Counting the levels of a string-breaking potential for bottomonium

In the continuum in three dimensions, H = −0.2∇² + V(r), in GeV and GeV⁻¹, for two quarks of mass 5, with V(r) = −0.5/r + 2(1 − e^(−0.1r)). For E = 1.1, 0.9 and 0.6, limit the number N(ℓ) of levels below E with angular momentum ℓ, and the total Σ(2ℓ + 1)N(ℓ).

Limits and their constants are rounded outwards to the digits shown (lower ones down, upper ones up), before being turned into whole counts. The tables' limits and the percentages come from the printed numbers.

In t = ln r, N(ℓ) counts the levels of −d²/dt² − q below −λ², where λ = ℓ + ½ and q = r²(E − V)/0.2. At E = 1.1, q = 2.5r − 4.5r² + 10r²e^(−0.1r), which peaks at r ≈ 5.4 and vanishes at 8.65. As q ≤ 52.22 ≤ 7.5², only ℓ ≤ 6 can count (Hardy). Each nodal interval needs its own share of ∫q₊^p dt, where q₊ = max(q, 0) (Bargmann for p = 1, otherwise Glaser–Martin–Grosse–Thirring):
∫q₊ dt ≈ 68.013, times 1/2, gives N ≤ 34.01/λ
∫q₊² dt ≈ 2372.9, times 3/16, gives N ≤ 445.0/λ³
∫q₊⁴ dt ≈ 4463900, times 945/8192, gives N ≤ 515000/λ⁷
∫√q₊ dt ≈ 15.207, times 2/π, gives N ≤ 9.69, as V is monotonic (Calogero–Cohn)
Solvable wells in t, with y ∝ r^b, give both limits. Morse's c + A(2y − y²) has ⌈(√A − √(λ² − c))/|b| − ½⌉ levels. Pöschl and Teller's c + Ay/(1 + y)² has ⌈(√(A + b²/4) − 2√(λ² − c))/b − ½⌉ levels. A negative count means none. Interval arithmetic proves:
(a) Aimed at ℓ = 0, y = (r/5.4)^(3/2) allows q ≥ −0.09 + 46(2y − y²), so N ≥ ⌈4.021 − 2√(λ² + 0.09)/3⌉.
(b) Aimed at ℓ = 4, y = (r/4.7)⁴ allows q ≤ 14.38 + 192y/(1 + y)², so N ≤ ⌈3.000 − √(λ² − 14.38)/2⌉ for λ² > 14.38.
(c) Aimed at ℓ = 0, y = r/5 allows q ≤ 53(2y − y²), so N ≤ ⌈6.781 − λ⌉.
The table has the three integral limits that depend on λ, which are to be rounded down, and the lettered ones, which are to be rounded up. Then come the range that all the limits prove, Calogero and Cohn's included, and the true N from a validated node count.
ℓ | p=1 | p=2 | p=4 | (a) | (b) | (c) | proved | N
0 | 68.1 | 3560 | 66000000 | 3.63 | none | 6.29 | 4–7 | 4
1 | 22.7 | 132 | 30200 | 3.001 | none | 5.29 | 4–6 | 4
2 | 13.7 | 28.5 | 844 | 2.34 | none | 4.29 | 3–5 | 3
3 | 9.72 | 10.4 | 80.1 | 1.67 | none | 3.29 | 2–4 | 2
4 | 7.56 | 4.89 | 13.8 | 1.01 | 1.79 | 2.29 | 2 | 2
5 | 6.19 | 2.68 | 3.39 | 0.34 | 1.01 | 1.29 | 1–2 | 1
6 | 5.24 | 1.63 | 1.06 | −0.32 | 0.37 | 0.29 | 0–1 | 0
The total, 74, is bracketed by 4 + 12 + 15 + 14 + 18 + 11 = 74 and 7 + 18 + 25 + 28 + 18 + 22 + 13 = 131. For ℓ ≤ 6, Bargmann alone allows 456, and all the integrals 215. Numerically, as λ rises from ½, N drops at λ ≈ 1.81, 3.38, 4.94 and 6.47. These have Σλ ≈ 16.60 and Σλ³ ≈ 435.9, which are 49% and 98% of their Lieb–Thirring limits, 34.01 and 445.0.

At E = 0.9, q = 2.5r − 5.5r² + 10r²e^(−0.1r), which peaks at r ≈ 4.2 and vanishes at 6.68. As q ≤ 29.39 ≤ 5.5², only ℓ ≤ 4 can count. The integrals are about 38.750, 753.72, 447100 and 11.706, so N ≤ 19.38/λ, 141.4/λ³, 51580/λ⁷ and 7.46.
(a) Aimed at ℓ = 0, y = (r/4.2)^(3/2) allows q ≥ −0.09 + 28(2y − y²), so N ≥ ⌈3.027 − 2√(λ² + 0.09)/3⌉.
(b) Aimed at ℓ = 3, y = (r/3.7)⁴ allows q ≤ 8.53 + 104y/(1 + y)², so N ≤ ⌈2.099 − √(λ² − 8.53)/2⌉ for λ² > 8.53.
(c) Aimed at ℓ = 0, y = r/3.9 allows q ≤ 30(2y − y²), so N ≤ ⌈4.978 − λ⌉.
ℓ | p=1 | p=2 | p=4 | (a) | (b) | (c) | proved | N
0 | 38.8 | 1140 | 6610000 | 2.63 | none | 4.48 | 3–5 | 3
1 | 12.92 | 41.9 | 3020 | 2.007 | none | 3.48 | 3–4 | 3
2 | 7.76 | 9.05 | 84.6 | 1.34 | none | 2.48 | 2–3 | 2
3 | 5.54 | 3.30 | 8.02 | 0.68 | 1.14 | 1.48 | 1–2 | 1
4 | 4.31 | 1.56 | 1.39 | 0.02 | 0.39 | 0.48 | 1 | 1
The total, 38, is bracketed by 3 + 9 + 10 + 7 + 9 = 38 and 5 + 12 + 15 + 14 + 9 = 55.

At E = 0.6, q = 2.5r − 7r² + 10r²e^(−0.1r), which peaks at r ≈ 2.8 and vanishes at 4.41. As q ≤ 11.39 ≤ 3.5², only ℓ ≤ 2 can count. The integrals are about 15.828, 117.40, 10359.2 and 7.7975, so N ≤ 7.914/λ, 22.02/λ³, 1196/λ⁷ and 4.97.
(a) Aimed at ℓ = 2, y = (r/2.8)^(3/2) allows q ≥ −0.79 + 12(2y − y²), so N ≥ ⌈1.809 − 2√(λ² + 0.79)/3⌉.
(b) Aimed at ℓ = 0, y = (r/2.6)^(3/2) allows q ≥ −0.17 + 11(2y − y²), so N ≥ ⌈1.711 − 2√(λ² + 0.17)/3⌉.
(c) Aimed at ℓ = 2, y = (r/2.5)⁴ allows q ≤ 4.21 + 32.8y/(1 + y)², so N ≤ ⌈1.017 − √(λ² − 4.21)/2⌉ for λ² > 4.21.
(d) Aimed at ℓ = 0, y = r/2.5 allows q ≤ 12(2y − y²), so N ≤ ⌈2.965 − λ⌉.
ℓ | p=1 | p=2 | p=4 | (a) | (b) | (c) | (d) | proved | N
0 | 15.9 | 177 | 154000 | 1.12 | 1.27 | none | 2.47 | 2–3 | 2
1 | 5.28 | 6.53 | 69.9991 | 0.64 | 0.67 | none | 1.47 | 1–2 | 1
2 | 3.17 | 1.41 | 1.96 | 0.04 | 0.02 | 0.31 | 0.47 | 1 | 1
The total, 10, is bracketed by 2 + 3 + 5 = 10 and 3 + 6 + 5 = 14.